Saturation field of competing exchange on the triangular lattice with third-neighbour bonds, J = (−1, 0.5)

Spins 1/2 sit on the infinite triangular lattice with third-neighbour bonds. Its 2D cell has one site (A), and A(1,0) is A shifted by (1,0) cells. Each cell's six bonds form two symmetry classes:
class 1, J₁ = −1: A–A(1,0), A–A(0,1), A–A(1,−1) (first neighbours, making a connected net)
class 2, J₂ = 0.5: A–A(2,0), A–A(0,2), A–A(2,−2) (third neighbours, making separate nets)
H = Σ J Sᵢ·Sⱼ − h Σ Sᶻᵢ counts each bond once, with ħ = 1. Bound h*, the least h at which the fully polarized state is a ground state.

Bounds are rounded outwards (lower ones down, upper ones up). Gaps and percentages come from the printed bounds.

Let p₁, p₂ average the singlet projector Π = 1/4 − S·S by class, and n average ν = 1/2 − Sᶻ. A cell's energy exceeds the polarized state's by 3p₁ − 1.5 p₂ + hn. Since 0 ≤ Πᵢⱼ ≤ νᵢ + νⱼ, and the antiferromagnetic couplings sum to 3 at A, h* ≤ 3.

A magnon is one flipped spin in a Bloch wave.

Each of these optimized states lies below the polarized one for h under its entry, by interval arithmetic.
state | h* ≥
one magnon, with Bloch phases (36°, 72°) per cell | 0.522
ten unentangled spins, repeated by (5,−5) (1,1), with n = 0.07 | 0.488
one 14-site cluster, repeated by (5,−4) (1,2), with n = 0.08 | 0.477
one 14-site cluster joined by two 4-site and two 3-site gates, repeated by (5,−4) (1,2), with n = 0.10 | 0.479
A search for compact bound states of two, three or four magnons found none that beats one magnon.

Spread the coefficients of 3p₁ − 1.5 p₂ + hn over a cluster to make an operator W, perhaps with added terms whose weights cancel over equivalent places. If W ≥ 0, then summing its symmetry copies shows that no state lies below the polarized one, so h* ≤ h. Here are six of 50 clusters tried with tuned weights, each the best trade-off of bound and simplicity in its size range, except V, picked as a weaker contrast:
I, a class-1 triangle with two of its 21 neighbours: A, A(1,0), A(0,1), A(−1,0), A(−1,2)
II, a class-2 triangle with four of its 24 neighbours: A, A(2,0), A(0,2), A(1,0), A(2,−2), A(0,1), A(1,1)
III, a square with five of its 25 neighbours: A, A(1,0), A(−1,2), A(0,2), A(0,1), A(−1,0), A(2,0), A(1,2), A(−2,2)
IV, a square with eight of its 25 neighbours: A, A(1,0), A(1,1), A(−1,1), A(0,1), A(1,−1), A(0,2), A(−1,2), A(−1,0), A(2,0), A(1,2), A(−2,2)
V, a square with eight of its 25 neighbours: A, A(1,0), A(−1,2), A(0,2), A(1,1), A(−1,1), A(1,−1), A(−1,3), A(−1,0), A(2,0), A(1,2), A(−2,2)
VI, a class-1 bond with twelve of its 18 neighbours: A, A(1,0), A(0,1), A(1,−1), A(−1,0), A(2,0), A(0,−1), A(1,1), A(−1,1), A(2,−1), A(0,2), A(1,−2), A(−1,2), A(2,−2)
The table has the best h at which a search by Newton's method certified each, to 0.001, with the number of free weights in brackets.
cluster | sites | equal weights | tuned weights | added pair terms | added three-site terms | gap relative to 0.522 | seconds
I | 5 | 2.515 | 1.077 (5) | 1.008 (11) | 0.952 (19) | 82% | 0.9
II | 7 | 3.099 | 0.981 (10) | 0.932 (26) | 0.868 (65) | 66% | 3
III | 9 | 1.351 | 0.839 (6) | 0.823 (18) | 0.753 (55) | 44% | 8
IV | 12 | 1.068 | 0.727 (23) | 0.700 (83) | not run | 34% | 32
V | 12 | 1.036 | 0.777 (3) | 0.755 (9) | not run | 45% | 10
VI | 14 | 1.207 | 0.705 (16) | 0.673 (60) | not run | 29% | 74

At h = 0.78, number the sites of V from 1 to 12 and share out these weights evenly:
Π, class 1, total 3: 1.91 over 1–2, 1–6, 2–5, 3–4, 3–6, 4–5; 1.09 over 1–7, 1–9, 2–7, 2–10, 3–8, 3–12, 4–8, 4–11, 5–10, 5–11, 6–9, 6–12
Π, class 2, total −1.5: −0.31 over 1–4, 2–3, 5–6; −1.19 over 1–10, 1–12, 2–9, 2–11, 3–9, 3–11, 4–10, 4–12, 5–7, 5–8, 6–7, 6–8
ν, total 0.78: 0.37 over 1, 2, 3, 4, 5, 6; 0.41 over 7, 8, 9, 10, 11, 12
With 1 to 6 flipped spins, W's lowest levels are 0.0022, 0.00057, 0.00035, 0.023, 0.058, 0.12, and no other sector of flipped spins goes below the least of them. Interval Cholesky factorization proves W ≥ 0.00034 outside the polarized state, where it vanishes, so h* ≤ 0.78. The table's 0.777 comes from a separate certificate at that h, with the weights tuned to seven decimals.

The best upper bound is the table's entry for VI with added pair terms, whose certificate isn't printed. So 0.522 ≤ h* ≤ 0.673. Cluster VI closes 94% of the distance from 3 to 0.522. No state tried beats the single magnon's 0.522, but the bounds leave room for one.